Particular solutions in a convex quadrilateral

The vertices are A(0, 0), B(4, 0), C(5, 5) and D(0, 1), anticlockwise. Enclose the lowest eigenvalues of the continuum −∇² with hard walls.

Bounds are rounded outwards (lower ones down, upper ones up), and the relative error ε is rounded up.

In polar coordinates about a corner, with θ = 0 on the next side and continuous across the polygon, write [ν] = J_ν(1.42r) sin νθ. If ν is a multiple of 180°/angle, this vanishes on both adjacent sides. The sum u of the terms below solves −∇²u = 1.42²u exactly, and is fitted to be small on the walls. Every fit starts from an accurate finite-element estimate of the level.

corner | angle | terms | r, θ at (3, 1.5) | value there
A | 90° | −0.03[2] + 0.09[4] − 0.14[6] | 3.354, 26.6° | 0.02400
B | 101.31° | 1.93[1.777] − 0.11[3.553] + 0.62[5.330] | 1.803, 45.0° | 0.92739
C | 40.03° | 0.08[4.497] | 4.031, 21.6° | 0.03053
D | 128.66° | 0.03[1.399] − 0.02[2.798] + 0.05[4.197] + 0.07[5.596] | 3.041, 99.5° | 0.01914

side | u at its midpoint, corner by corner | proved bound on its size along the side
AB | −0.0021 + 0.0056 = 0.0035 | 0.011
BC | 0.0079 − 0.0155 = −0.0076 | 0.012
CD | 0.014 − 0.019 = −0.005 | 0.025
DA | 0.025 − 0.005 = 0.020 | 0.021

On the disc of radius 1.25 about (3, 1.5), the angular mean of u is 1.0011 J₀(1.42r), whose square integrates to 1.0011²π×1.25²(J₀² + J₁²), with J₀ = 0.3545 and J₁ = 0.5810 at the rim. So ‖u‖ ≥ 1.50. Then ε = (wall maximum)√area/‖u‖ ≤ 0.025√12.5/1.50 ≤ 0.059, and Moler–Payne puts a level between 1.42²/(1 ± ε), in [1.90, 2.15]. It is λ₁, since finite elements prove λ₂ ≥ 3.77. Longer sums, with the wavenumber refitted, give:

terms | relative error ε | lower | upper | time
16 | 0.0043 | 2.003 | 2.021 | 0.1 s
24 | 0.00066 | 2.0103 | 2.0131 | 0.1 s
32 | 6.6×10⁻⁵ | 2.01155 | 2.01182 | 0.2 s
40 | 3.6×10⁻⁶ | 2.011676 | 2.011692 | 0.2 s
48 | 1.6×10⁻⁵ | 2.011651 | 2.011717 | 0.3 s

With one corner left out and all 32 terms placed at the others, ε is 0.0045 without D (ν = 1.399), 0.0026 without B (ν = 1.777), 0.00083 without A (ν = 2) and 0.00024 without C (ν = 4.497).

Higher levels are enclosed in the same way, and numbered by finite-element bounds on their neighbours.

level | the one before ≤ | the next ≥ | ε, 48 terms | enclosure
2 | 2.02 | 5.17 | 1.7×10⁻⁵ | 3.80810 to 3.80824
3 | 3.81 | 6.51 | 2.3×10⁻⁵ | 5.23333 to 5.23358
4 | 5.24 | 7.50 | 0.00012 | 6.5979 to 6.5996